Exactly solvable pieces for the spin-1 Heisenberg model on the pendant-spin square-kagome lattice, J = (1, −2/3, 1, 1)

Spins 1 sit on the infinite square-kagome lattice with one extra site hanging from every site. Its 2D cell has twelve sites (A1, A2, B1 to B4, C1, C2, D1 to D4), and B3(0,−1) is B3 shifted by (0,−1) cells. Each cell's 18 bonds form four symmetry classes:
class 1, J₁ = 1: A1–B1, A1–B2, A1–B3(0,−1), A1–B4(0,−1), A2–B1(−1,0), A2–B2, A2–B3(−1,0), A2–B4 (making a connected net)
class 2, J₂ = −2/3: B1–B2, B1–B3, B2–B4, B3–B4 (making squares)
class 3, J₃ = 1: A1–C2, A2–C1 (to the pendant sites, making dimers)
class 4, J₄ = 1: B1–D1, B2–D3, B3–D4, B4–D2 (to the pendant sites, making dimers)
H = Σ J Sᵢ·Sⱼ counts each bond once, with ħ = 1. Bound the ground-state energy per site, e.

Decimal bounds are rounded outwards (lower ones down, upper ones up). Gaps and percentages come from the printed numbers.

Let cₖ be the mean of ⟨S·S⟩ over class k. The classes have 2/3, 1/3, 1/6 and 1/3 bonds per site, so e = (2/3)c₁ − (2/9)c₂ + (1/6)c₃ + (1/3)c₄. An operator inequality on a small piece, averaged over its symmetry copies, constrains c₁, c₂, c₃ and c₄ in any state. Minimizing e under such constraints gives a lower bound. A piece's sites are numbered as listed, and a sum of spins shares its letter with its quantum number.

Single bonds allow −2 ≤ c₁, c₂, c₃, c₄ ≤ 1, so e ≥ −23/9, with the optimum c = (−2, 1, −2, −2).

Stars.
(a) On the two-arm star {B1, A1, D1}, K = S₂+S₃ and T = S₁+K give S₁·K = (1/2)T(T+1) − (1/2)K(K+1) − 1, with minimum −3 at (K, T) = (2, 1) (next −2 at (1, 0), then −1 at (1, 1) and (2, 2)). Its bonds 1–2 (class 1) and 1–3 (class 4) give c₁ + c₄ ≥ −3, which the last optimum's −4 violates.
(b) On the three-arm star {A1, B1, B2, C2}, K = S₂+S₃+S₄ and T = S₁+K give S₁·K = (1/2)T(T+1) − (1/2)K(K+1) − 1, with minimum −4 at (K, T) = (3, 2) (next −3 at (2, 1), then −2 at (1, 0)). Its bonds 1–2, 1–3 (class 1) and 1–4 (class 3) give 2c₁ + c₃ ≥ −4, which the last optimum's −6 violates.
By c₂ ≤ 1, (a) and (b), e = (2/9)(−c₂) + (1/3)(c₁ + c₄) + (1/6)(2c₁ + c₃) ≥ −2/9 − 1 − 2/3 = −17/9, now at c = (−1, 1, −2, −2).

Simplices gain nothing, as c = (−1, 1, −2, −2) still satisfies the one inequality kept for these pieces: 2c₁ + c₂ ≥ −3, from equal weights on the triangle {A1, B1, B2}.

Complete multipartite pieces gain nothing, as c = (−1, 1, −2, −2) still satisfies the one inequality kept for these pieces: 4c₂ ≥ −6, from equal weights on the square {B1, B4, B2, B3} (opposite corners first).

Pieces with weighted inner bonds.
(c) On the 6-site piece {A1, C2, B1, B2, B3(0,−1), B4(0,−1)}, K = S₃+S₄, L = S₅+S₆, M = S₂+K+L and T = S₁+M give 2S₁·M + S₅·S₆ + S₃·S₄ = T(T+1) − M(M+1) + (1/2)L(L+1) + (1/2)K(K+1) − 6, with minimum −10 at (K, L, M, T) = (1, 1, 3, 2), (1, 2, 4, 3) and (2, 2, 5, 4) (next −9 at (0, 1, 2, 1) and (0, 2, 3, 2)), up to swapping like groups of sites. Its bonds 1–3, 1–4, 1–5, 1–6 (class 1), 3–4, 5–6 (class 2) and 1–2 (class 3), counted with their weights, give 8c₁ + 2c₂ + 2c₃ ≥ −10, which the last optimum's −10 just meets.
They gain nothing, as c = (−1, 1, −2, −2) still satisfies all 44 inequalities kept for these pieces. The others aren't listed here.

Trial states give upper bounds.
Put B1, B2, B3, B4, C1 and C2 down and A1, A2, D1, D2, D3 and D4 up in every cell. Then 8 of 8, 0 of 4, 2 of 2 and 4 of 4 bonds are antiparallel, so c = (−1, 1, −1, −1) and e ≤ −25/18 < −1.3888.
On each antiparallel bond, with i up and j down, now apply exp(−2iθ SˣᵢSʸⱼ), and write s = sin θ, u = cos θ. These gates commute, and a partner of spin S shortens a site's mean spin by u^(2S). Summing 2S over a site's partners gives m = 10 (A1, A2), 6 (B1, B2, B3, B4) and 2 (C1, C2, D1, D2, D3, D4). With g = uᵐ⁻¹, a gated bond's ⟨S·S⟩ is multiplied by gᵢgⱼ + s(gᵢ + gⱼ), and any other's by u^(2S) for each partner that its ends don't share:
  c₁ = −u¹⁴ − su⁵ − su⁹
  c₂ = u⁸
  c₃ = −u¹⁰ − su − su⁹
  c₄ = −u⁶ − su − su⁵
At s = 0.15, c ≈ (−1.1298, 0.9130, −1.1762, −1.2240) and e ≤ −1.5601.

Each row keeps the pieces above it, except in the last column. Gaps run from the exact fractions above to the −1.5601 of the gated state, relative to its magnitude.
pieces added | inequalities kept for these pieces (the strongest for each left side) | e ≥ | gap | e ≥ from these and single bonds
single bonds | 8 | −2.5556 | 64% | −2.5556
stars | 17 | −1.8889 | 21% | −1.8889
simplices | 1 | −1.8889 | 21% | −2.5556
complete multipartite pieces | 1 | −1.8889 | 21% | −2.5556
pieces with weighted inner bonds | 44 | −1.8889 | 21% | −1.8889
The last column also rests on:
  for pieces with weighted inner bonds, e = (7/18)(−c₂) + (1/3)c₄ + (1/12)(8c₁ + 2c₂ + 2c₃) ≥ −7/18 − 2/3 − 5/6 = −17/9
Of the inequalities kept in all rows together, 58 aren't printed above, as no bound in the table needs them.

So −1.8889 ≤ e ≤ −1.5601. The gated state leaves slack 0.0870 in c₂ ≤ 1, 0.6462 in (a) and 0.5642 in (b). Multiplied by 2/9, 1/3 and 1/6, that is 5.9%, 65.5% and 28.6% of the gap of 0.3288. With e ≤ −1.5601, single bonds and the lettered inequalities force −1.750 ≤ c₁ ≤ −0.506; c₂ ≥ 0.154; c₄ ≤ −1.013. Separable pairs have c₄ ≥ −1, so there are entangled bonds in class 4.